Casimir bounds for Fe₄ as a centred triangle

All 4 sites are Fe³⁺ (s = 5/2). H = Σ J Sᵢ·Sⱼ over 6 bonds (model values, cm⁻¹):
J = 60 on 2–3, 2–4, 3–4
J = 50 on 1–2, 1–3, 1–4
Bound E₀, the lowest of its 1296 energies, by splitting H into solvable pieces.

Bounds are rounded outwards (lower ones down, upper ones up). Gaps come from the printed bounds.

If H is a sum of pieces, E₀ is at least the sum of their lowest eigenvalues. S(A) sums the spins on the sites A, so S(A)² = Σ s(s+1) + 2Σ Sᵢ·Sⱼ. Two such spins of sizes a and b, coupled to c (written a ⊗ b → c), have S(A)·S(B) = [c(c+1) − a(a+1) − b(b+1)]/2. Images are under the 6 symmetries generated by (3 4) and (2 3).

Minimizing each bond, E₀ ≥ −3×50×(5/2)×(5/2 + 1) − 3×60×(5/2)×(5/2 + 1) = −2887.5. That would need S₁·S(2,3,4) = −3×8.75 = −26.25, below its minimum −21.25.

A star is a site with some of its neighbours. A linear program shares the couplings among stars:
  20 S₁·S(2,3,4) ≥ −20×(5/2)×(15/2 + 1) = −425
  30 S₂·S(1,3,4) ≥ −30×(5/2)×(15/2 + 1) = −637.5; likewise S₃·S(1,2,4) and S₄·S(1,2,3)
Pairs in several pieces get their full J: 30 + 20 = 50 on 1–2; 2×30 = 60 on 2–3 (and pairs equivalent by symmetry). So E₀ ≥ −425 − 3×637.5 = −2337.5. No weights do better: ⟨Sᵢ·Sⱼ⟩ = −85/12 on 1–2, 1–3, 1–4, 2–3, 2–4, 3–4 obeys all such inequalities at this energy. But it makes S(1,2,3,4)² = 35 + 2×(−6×85/12) = −50, below its minimum 0.

Adding triangles and tetrahedra:
  25 S(1,2,3,4)² ≥ 0
  5 S(2,3,4)² ≥ 5×(1/2)×(3/2) = 3.75
Pairs in several pieces get their full J: 50 + 10 = 60 on 2–3. Subtract the squares' s(s+1) terms, 115×8.75 = 1006.25. So E₀ ≥ 3.75 − 1006.25 = −1002.5. Bicliques such as S(1,2)·S(3,4) gain nothing.

S(A)², S(B)² and S(A)·S(B) commute, so mixed pieces are solvable too, bonded or not:
  50 S₁·S(2,3,4) + 30 S(2,3,4)² is least at 5/2 ⊗ 5/2 → 0: 50×(−8.75) + 30×8.75 = −175
Subtract the squares' s(s+1) terms, 90×8.75 = 787.5. So E₀ ≥ −175 − 787.5 = −962.5.

Any state's mean energy bounds E₀ from above. A collinear state with 2, 3 down frustrates 1–4, 2–3 and gives −2×375 − 2×312.5 + 312.5 + 375 = −687.5. In a coupled state Sᵢ acts as gᵢS(A) (projection theorem), with g = 1 at first. Joining A to B adds the energy K times the product S(A)·S(B), where K = Σ J gᵢgⱼ over the bonds between them:
  Align S(1,4) to 5: g = 1/2, inner bonds 50×6.25 = 312.5.
  Align S(2,3) to 5: g = 1/2, inner bonds 60×6.25 = 375.
  S(1,4) with S(2,3), 5 ⊗ 5 → 0: product (0 − 30 − 30)/2 = −30, K = 2×50×(1/2)×(1/2) + 2×60×(1/2)×(1/2) = 55, energy −1650.
So E₀ ≤ 312.5 + 375 − 1650 = −962.5, with S = 0.

method | certified E₀ | relative gap to −962.50
6 bonds | ≥ −2887.50 | 200%
+ 16 stars | ≥ −2337.50 | 143%
+ 5 triangles and tetrahedra | ≥ −1002.50 | 4.2%
+ 3 bicliques | ≥ −1002.50 | 4.2%
1 piece as above | ≥ −962.50 | 0
SDP, ⟨O†O⟩ ≥ 0 for O linear in the spins (2 moments, <0.1 s) | ≥ −969.80 | 0.76%
SDP, O quadratic (8 moments, <0.1 s) | ≥ −962.71 | 0.022%
collinear | ≤ −687.50 | 29%
coupled | ≤ −962.50 | 0

The bounds meet: E₀ = −962.5 cm⁻¹ exactly, and the coupled state minimizes every piece of the last split at once.